Delsarte–Yudin bounds for 24 particles on a circle with the soft-core repulsion 1/(1 + (r/1.2)⁶)

N = 24 classical particles lie on the unit circle in ℝ², and r is the chord between two. The energy E sums 1/(1 + (r/1.2)⁶) over all 276 pairs, and E₀ is its minimum. Particles may coincide.

Bounds are rounded outwards (lower ones down, upper ones up). Gaps and the slack on the trial come from the printed bounds.

Write 1/(1 + (r/1.2)⁶) as f(t), with t = x·y = 1 − r²/2. For a pair at the angle θ put P_k(t) = cos kθ. By the addition theorem, each structure factor S_k = 1 + (1/12) Σ_pairs P_k(t) is a sum of squares. For h = Σ c_k P_k,
E = 288 c₀ − 12 h(1) + Σ_pairs (f − h) + 12 Σ_(k≥1) c_k S_k,
so E₀ ≥ 288 c₀ − 12 h(1) if h ≤ f and c₁, c₂, … ≥ 0. Numerically f = 0.448 + 0.539 P₁ + 0.118 P₂ − 0.0563 P₃ − 0.0533 P₄ − 0.0113 P₅ + 0.00854 P₆ + … The negative P₃ term rules out h = f.

Linear programs find h, and interval arithmetic proves h ≤ f. The dual optimum (uncertified) gives a particle w partners at each contact point t, and its first negative S_k shows the least degree worth trying next.
degree | t (w) with w ≥ 0.01 | f(t) | lower bound | next S_k ≤ −0.002 (k ≤ 30) | seconds
1 | −0.043 (23) | 0.248 | 68.2 | S₂ = −22 | 0.06
2 | −1 (4.7), −0.178 (12.4), 1 (5.9) | 0.045, 0.186, 1 | 101.03 | S₅ = −7.5 | 0.03
5 | −0.942 (5.5), −0.142 (11.6), 1 (5.9) | 0.048, 0.2, 1 | 101.437 | S₆ = −3.3 | 0.06
6 | −1 (2.2), −0.828 (3.6), −0.166 (11.2), 1 (6) | 0.045, 0.058, 0.191, 1 | 101.572 | S₉ = −8.5 | 0.06
9 | −0.941 (4.4), −0.671 (1.5), −0.175 (11), 1 (6.1) | 0.049, 0.074, 0.187, 1 | 101.596 | S₁₂ = −2.2 | 0.07
12 | −1 (0.3), −0.932 (4.3), −0.643 (1.4), −0.174 (11), 1 (6.1) | 0.045, 0.049, 0.078, 0.187, 1 | 101.598 | S₁₃ = −2.5 | 0.07
16 | −1 (0.13), −0.943 (4.1), −0.757 (1.1), −0.51 (0.8), −0.169 (10.8), 1 (6.1) | 0.045, 0.048, 0.064, 0.098, 0.189, 1 | 101.602 | S₁₇ = −0.60 | 0.08
22 | −1 (0.12), −0.94 (4.1), −0.766 (1.1), −0.5 (0.79), −0.174 (10.8), 1 (6.1) | 0.045, 0.049, 0.063, 0.1, 0.187, 1 | 101.603 | – | 0.1

The best of 300 descents puts the particles on 4 sites, to within r = 0.02: 4 sites holding 6. Pairs of sites lie at t = −1 (×2), 0 (×4). Its S_k start 0, 0, 0, 24, 0, 0. Its verified energy gives 101.603 ≤ E₀ ≤ 102.349. Random positions average 123.74, so the correlation energy (the amount that the upper bound saves) is 21.39. Relative to the correlation energy, the gap is 160% at degree 1, 6.2% at 2, 4.3% at 5, 3.6% at 6, 3.5% at 9, 3.5% at 12, 3.5% at 16 and 3.5% at 22.

A short certificate is exactly
h = 0.39427 + 0.4687 P₁ + 0.124 P₂ + 0.009 P₅ + 0.004 P₆,
with h ≤ f proved on 14 subintervals. It has h(1) = 0.99997 against f(1) = 1, so E₀ ≥ 101.550. Its slack on the trial is 0.799. From unrounded values, the S_k supply under 0.1% of that. The table shares out the rest, assigning the trial's pairs to the nearest local minimum of f − h.
t | P₁, P₂, P₅, P₆ | f | h | pairs | share of slack
−1 | −1, 1, −1, 1 | 0.04458 | 0.04457 | 72 | 0.1%
−0.828 | −0.828, 0.371, 0.986, −0.909 | 0.05759 | 0.05745 | 0 | 0%
−0.168 | −0.168, −0.944, −0.747, −0.529 | 0.18979 | 0.18968 | 144 | 99.7%
1 | 1, 1, 1, 1 | 1.00000 | 0.99997 | 60 | 0.2%

The same h gives E₀ ≥ 0.197135N² − 0.499985N for every N.
N | lower | trial's sites × occupancy | upper
22 | 84.413 | 2×6 + 2×5 | 85.323
23 | 92.784 | 3×6 + 1×5 | 93.690
24 | 101.550 | 4×6 | 102.349
25 | 110.70 | 1×7 + 3×6 | 111.77
26 | 120.26 | 2×7 + 2×6 | 121.44

Must particles come close? If all pairs have r ≥ r₀, h ≤ f is only needed there, and degree 30 gives E ≥ 101.626 for r₀ = 0.02, E ≥ 101.748 for r₀ = 0.05 and E ≥ 104.08 for r₀ = 0.1. The last exceeds the upper bound, so every ground state has a pair with r < 0.1.